The magnetization curve of the spin-(1, ½) Heisenberg sawtooth chain

Each cell n ∈ ℤ has spins aₙ and bₙ of lengths 1 and ½ (ħ = 1), and

H = H₀ − h Sᶻ_total, with H₀ = Σₙ [aₙ·bₙ + bₙ·aₙ₊₁ + aₙ·aₙ₊₁].

Bound M, the ground state's Sᶻ per cell, for h ≥ 0.

Bounds on energies, M and h are rounded outwards (lower ones down, upper ones up). Widths come from the printed bounds.

Let e(h) be the ground-state energy per cell. At h = 2, the translates of

K = 0.5 a₁·b₁ + 0.5 a₂·b₂ + 0.5 b₁·a₂ + 0.5 b₂·a₃ + 0.5 a₁·a₂ + 0.5 a₂·a₃ − 0.46 aᶻ₁ − 1.08 aᶻ₂ − 0.46 aᶻ₃ − bᶻ₁ − bᶻ₂

add up to H. The lowest sectors of K begin at −2.6722 for total Sᶻ = 0 (26 states), −2.657 for 1 (22), −2.619 for 2 (13) and −2.086 for 3 (5). So e(2) ≥ −2.673.

Below, L ≤ e comes in the same way from clusters of up to nine spins, with optimized weights. These are separate certificates, which are not printed, and L(2) = −2.56 improves on the bound from K. A matrix-product state with ⟨H₀⟩ ≤ ε and magnetization m (both rounded safely) gives e ≤ U = ε − hm, rounded up. Reversing all spins shows that M ≥ 0 for h > 0. A ground state at h is a trial state at h′, so (h′ − h)M ≤ U(h) − L(h′), and the best h′ on each side gives the last column. A cluster certificate proves M = 1.5 for h > 5.001.

h | ε | m | U | L | proved M
0 | −1.659 | 0 | −1.659 | −1.711 | within ±0.32
0.4 | −1.6105 | 0.2933 | −1.7278 | −1.785 | 0.04 to 0.52
0.8 | −1.4934 | 0.5 | −1.8934 | −1.947 | 0.27 to 0.56
1.2 | −1.4934 | 0.5 | −2.0934 | −2.139 | 0.38 to 0.59
1.6 | −1.4934 | 0.5 | −2.2934 | −2.34 | 0.43 to 0.67
2 | −1.2911 | 0.6057 | −2.5025 | −2.56 | 0.46 to 0.77
2.4 | −1.0574 | 0.7122 | −2.7666 | −2.823 | 0.53 to 0.87
2.8 | −0.7978 | 0.8121 | −3.0716 | −3.114 | 0.63 to 0.96
3.2 | −0.485 | 0.9163 | −3.4171 | −3.462 | 0.75 to 1.05
3.6 | −0.1179 | 1.0243 | −3.8053 | −3.837 | 0.86 to 1.16
4 | 0.2768 | 1.1282 | −4.236 | −4.271 | 0.99 to 1.23
4.4 | 0.6937 | 1.2274 | −4.7068 | −4.727 | 1.08 to 1.34
4.8 | 1.2428 | 1.3464 | −5.2199 | −5.24001 | 1.23 to 1.46
5.2 | 2 | 1.5 | −5.8 | −5.8 | 1.5

The trial states stay at m ≈ 1/2 (1/3 of saturation) from h = 0.8 to 1.6, but with U − L up to 0.0536 there, M is held only loosely. The trial state at h = 0.8 has, averaged over n, ⟨aᶻₙ⟩ = 0.059, ⟨bᶻₙ⟩ = 0.441, ⟨aₙ·bₙ⟩ = −0.111, ⟨bₙ·aₙ₊₁⟩ = −0.111 and ⟨aₙ·aₙ₊₁⟩ = −1.271.

At h = 1.2, the rows 0.4 and 2 give (−1.785 + 2.0934)/0.8 ≤ M ≤ (−2.0934 + 2.56)/0.8. That interval depends on the cluster (a run of sites in the order a₁, b₁, a₂, …) as follows. The row a₁…a₃ beats the −2.673 of K on the same cluster, because K has simple weights in place of the optimal ones.

best of up to three clusters of each length, by the sum of both L | L(0.4) | L(2) | M(1.2) | width, as a part of saturation | time
a₁b₁a₂ | −2.20001 | −3.00001 | 0 to 1.14 | 76% | 0.03 s
a₁…b₂ | −2.20001 | −3.00001 | 0 to 1.14 | 76% | 0.04 s
a₁…a₃ | −1.865 | −2.637 | 0.28 to 0.68 | 27% | 0.07 s
a₁…b₃ | −1.864 | −2.637 | 0.28 to 0.68 | 27% | 0.3 s
a₁…a₄ | −1.816 | −2.588 | 0.34 to 0.62 | 19% | 0.6 s
a₁…b₄ | −1.816 | −2.588 | 0.34 to 0.62 | 19% | 1 s
first table (up to 9 spins) | −1.785 | −2.56 | 0.38 to 0.59 | 14% | 3 s

The rounded table can't prove an exactly flat plateau, but it limits how wide one can be. A state of magnetization M has ⟨H₀⟩ ≥ L + hM for every row of the first table. To be a ground state it must lie at or below every trial energy, which is possible only between the fields listed here for chosen values of M.

M | ⟨H₀⟩ ≥ | lowest h | highest h
0 | −1.711 | 0 | (−1.6105 + 1.711)/0.2933 ≤ 0.35
1/2 | −1.539 | (−1.539 + 1.6105)/(0.5 − 0.2933) ≥ 0.34 | (−1.0574 + 1.539)/(0.7122 − 0.5) ≤ 2.27
1 | −0.237 | (−0.237 + 0.7978)/(1 − 0.8121) ≥ 2.98 | (0.2768 + 0.237)/(1.1282 − 1) ≤ 4.01